Handy–Bessis bounds for the well x¹² + 0.1x²

A particle on the whole line has H = ½p² + V, with V = x¹² + 0.1x² and ħ = m = 1. Bound the lowest level, E₀.

Bounds, including derived ones, are rounded outwards (lower ones down, upper ones up). Widths come from the printed numbers.

The lowest state has no node, so μₜ = ∫xᵗψ dx are the moments of a positive measure. For a test function h, (H − E)h = R with
  R = −0.5h″ + (x¹² + 0.1x² − E)h.
At E = E₀, ∫Rψ dx = 0. Taking h = xᵗ for even t gives
  μₜ₊₁₂ + 0.1μₜ₊₂ − Eμₜ − 0.5t(t − 1)μₜ₋₂ = 0
With μ₀ = 1, in terms of E, μ₂, μ₄, μ₆, μ₈ and μ₁₀,
  μ₁₂ = E − 0.1μ₂
  μ₁₄ = 1 + Eμ₂ − 0.1μ₄
  μ₁₆ = 6μ₂ + Eμ₄ − 0.1μ₆
  μ₁₈ = 15μ₄ + Eμ₆ − 0.1μ₈
  μ₂₀ = 28μ₆ + Eμ₈ − 0.1μ₁₀

Their Hankel matrix must be positive. For instance,
  μ₈μ₁₂ − μ₁₀² = Eμ₈ − μ₁₀² − 0.1μ₂μ₈ ≥ 0
  μ₁₀μ₁₄ − μ₁₂² = −E² + μ₁₀ + 0.2Eμ₂ + Eμ₁₀μ₂ − 0.1μ₁₀μ₄ − 0.01μ₂² ≥ 0
Where that fails, some h has R > 0, which the integral above forbids at E₀. At E = 0.4,
  h = x⁴ − 7x² + 14
  h″ = 12x² − 14
  R = x¹⁶ − 7x¹⁴ + 14x¹² + 0.1x⁶ − 1.1x⁴ − 1.8x² + 1.4
R is positive, with minimum 0.38 at x ≈ ±0.739. As h > 0 too, the local energy E + R/h exceeds E, and E₀ > 0.4 (Barta).
At E = 1,
  h = x⁶ − 13x⁴ + 55x² − 56
  h″ = 30x⁴ − 156x² + 110
  R = x¹⁸ − 13x¹⁶ + 55x¹⁴ − 56x¹² + 0.1x⁸ − 2.3x⁶ + 3.5x⁴ + 17.4x² + 1
R is positive, with minimum 1.0 at x = 0. Here h changes sign at x ≈ ±1.21. Kept only where h < 0, so that hR < 0, the test function is a trial state of energy below E, so E₀ < 1.
The table has the best bounds found as more moments are used, each with an exactly checked h. Diagonalization guides the search for E. The interval's width is relative to the first excitation energy, E₁ − E₀ ≈ 2.25.

moments up to | largest parity block | E₀ | width | seconds
x¹² | 4 | ≥ −0.1 | — | 0.02
x¹⁴ | 4 | ≥ −0.1 | — | 0.02
x¹⁶ | 5 | ≥ 0.52 | — | 0.02
x²⁰ | 6 | [0.739, 0.87] | 0.058 | 0.03
x²⁴ | 7 | [0.746, 0.784] | 0.017 | 0.03
x²⁸ | 8 | [0.7729, 0.782] | 0.0040 | 0.04
x³² | 9 | [0.7731, 0.77496] | 8.3×10⁻⁴ | 0.06
x⁴⁰ | 11 | [0.77458, 0.774656] | 3.4×10⁻⁵ | 0.09

Any positive factor may multiply both the measure and the test function, which changes the recursion. With moments up to x²⁰, and factors scaled to the diagonalized state's size:

factor | E₀ | width
exp(−0.5x²) | [0.741, 0.90] | 0.071
exp(−x²) | [0.69, 0.89] | 0.089
exp(−3x²) | [0.66, 0.91] | 0.11
exp(−0.4x⁴) | [0.751, 0.87] | 0.053
exp(−x⁴) | [0.729, 0.85] | 0.054
exp(−3x⁴) | ≤ 1.4 | —

With the factor exp(−0.4x⁴),
  R = −0.5h″ + 1.6x³h′ + (x¹² − 1.28x⁶ + 2.5x² − E)h
  μₜ₊₁₂ − 1.28μₜ₊₆ + 0.1(16t + 25)μₜ₊₂ − Eμₜ − 0.5t(t − 1)μₜ₋₂ = 0
At E = 0.74,
  h = x⁸ − 5x⁶ + 8.8x⁴ − 13x² + 17.4
  h′ = 8x⁷ − 30x⁵ + 35.2x³ − 26x
  h″ = 56x⁶ − 150x⁴ + 105.6x² − 26
  R = x²⁰ − 5x¹⁸ + 8.8x¹⁶ − 14.28x¹⁴ + 23.8x¹² + 4.036x¹⁰ − 44.6x⁸ + 31.748x⁶ − 5.612x⁴ + 0.32x² + 0.124
R is positive, with minimum 0.12 at x = 0. Also h > 0, so E₀ > 0.74.
At E = 0.8,
  h = x¹⁰ − 14x⁸ + 70x⁶ − 122x⁴ + 189x² − 237
  h′ = 10x⁹ − 112x⁷ + 420x⁵ − 488x³ + 378x
  h″ = 90x⁸ − 784x⁶ + 2100x⁴ − 1464x² + 378
  R = x²² − 14x²⁰ + 70x¹⁸ − 123.28x¹⁶ + 206.92x¹⁴ − 308.1x¹² − 58.84x¹⁰ + 571.28x⁸ − 446.44x⁶ + 124.9x⁴ − 11.7x² + 0.6
R is positive, with minimum 0.25 at x ≈ ±0.265. Here h changes sign at x ≈ ±1.37, so E₀ < 0.8.

moments up to | E₀ with this factor | width | seconds
x¹² | ≥ −0.1 | — | 0.02
x¹⁴ | [−0.1, 1.24] | 0.60 | 0.03
x¹⁶ | [0.49, 1.24] | 0.33 | 0.02
x²⁰ | [0.751, 0.87] | 0.053 | 0.03
x²⁴ | [0.768, 0.788] | 0.0089 | 0.03
x²⁸ | [0.7722, 0.7754] | 0.0014 | 0.04
x³² | [0.77454, 0.7752] | 2.9×10⁻⁴ | 0.05
x⁴⁰ | [0.7746392, 0.774659] | 8.8×10⁻⁶ | 0.1

Together, these bounds put E₀ in [0.7746392, 0.774656].

Perturbation theory about the oscillator 18x², whose lowest state is exp(−3x²), multiplies that state by 1 + h₁ + h₂ + …, with
  h₁ = (822907x² − 3850x⁴ − 6160x⁶ − 7920x⁸ − 8448x¹⁰ − 7680x¹²)/552960
Its partial sums, of the terms as rounded, compare with the best bounds on E₀ as follows.

order | energy term | sum | (sum − nearer bound)/(E₁ − E₀)
0 and 1 | ≈ 1.5118 | 1.5118 | 0.33
2 | ≈ −0.3615 | 1.1503 | 0.17
3 | ≈ −0.1665 | 0.9838 | 0.093
4 | ≈ −0.1467 | 0.8371 | 0.028
5 | ≈ 4.7834 | 5.6205 | 2.2
6 | ≈ −1029.9354 | −1024.3149 | −460

Let E* be the lowest level for odd states. With test functions x exp(−0.4x⁴) h,
  R = −0.5h″ + (1.6x³ − x⁻¹)h′ + (x¹² − 1.28x⁶ + 4.1x² − E)h
  μₜ₊₁₂ − 1.28μₜ₊₆ + 0.1(16t + 41)μₜ₊₂ − Eμₜ − 0.5t(t + 1)μₜ₋₂ = 0
  μ₁₂ = E − 4.1μ₂ + 1.28μ₆
  μ₁₄ = 3 + Eμ₂ − 7.3μ₄ + 1.28μ₈
  μ₁₆ = 10μ₂ + Eμ₄ − 10.5μ₆ + 1.28μ₁₀
At E = 2.99,
  h = x⁸ − 4.7x⁶ + 8.9x⁴ − 13x² + 13
  h′ = 8x⁷ − 28.2x⁵ + 35.6x³ − 26x
  h″ = 56x⁶ − 141x⁴ + 106.8x² − 26
  R = x²⁰ − 4.7x¹⁸ + 8.9x¹⁶ − 14.28x¹⁴ + 19.016x¹² + 5.508x¹⁰ − 50.74x⁸ + 54.863x⁶ − 22.811x⁴ + 3.17x² + 0.13
R is positive, with minimum 0.051 at x ≈ ±1.02. Also h > 0, so E* > 2.99.
At E = 3.1,
  h = x¹⁰ − 10x⁸ + 36x⁶ − 63x⁴ + 91x² − 88.6
  h′ = 10x⁹ − 80x⁷ + 216x⁵ − 252x³ + 182x
  h″ = 90x⁸ − 560x⁶ + 1080x⁴ − 756x² + 182
  R = x²² − 10x²⁰ + 36x¹⁸ − 64.28x¹⁶ + 103.8x¹⁴ − 114.58x¹² − 91.46x¹⁰ + 352.72x⁸ − 299.692x⁶ + 103.6x⁴ − 15.36x² + 1.66
R is positive, with minimum 0.37 at x ≈ ±0.752. Here h changes sign at x ≈ ±1.40, so E* < 3.1.
Moments up to x⁴⁰ put E* in [3.022055, 3.022107], and E* − E₀ in [2.2473990, 2.2474678].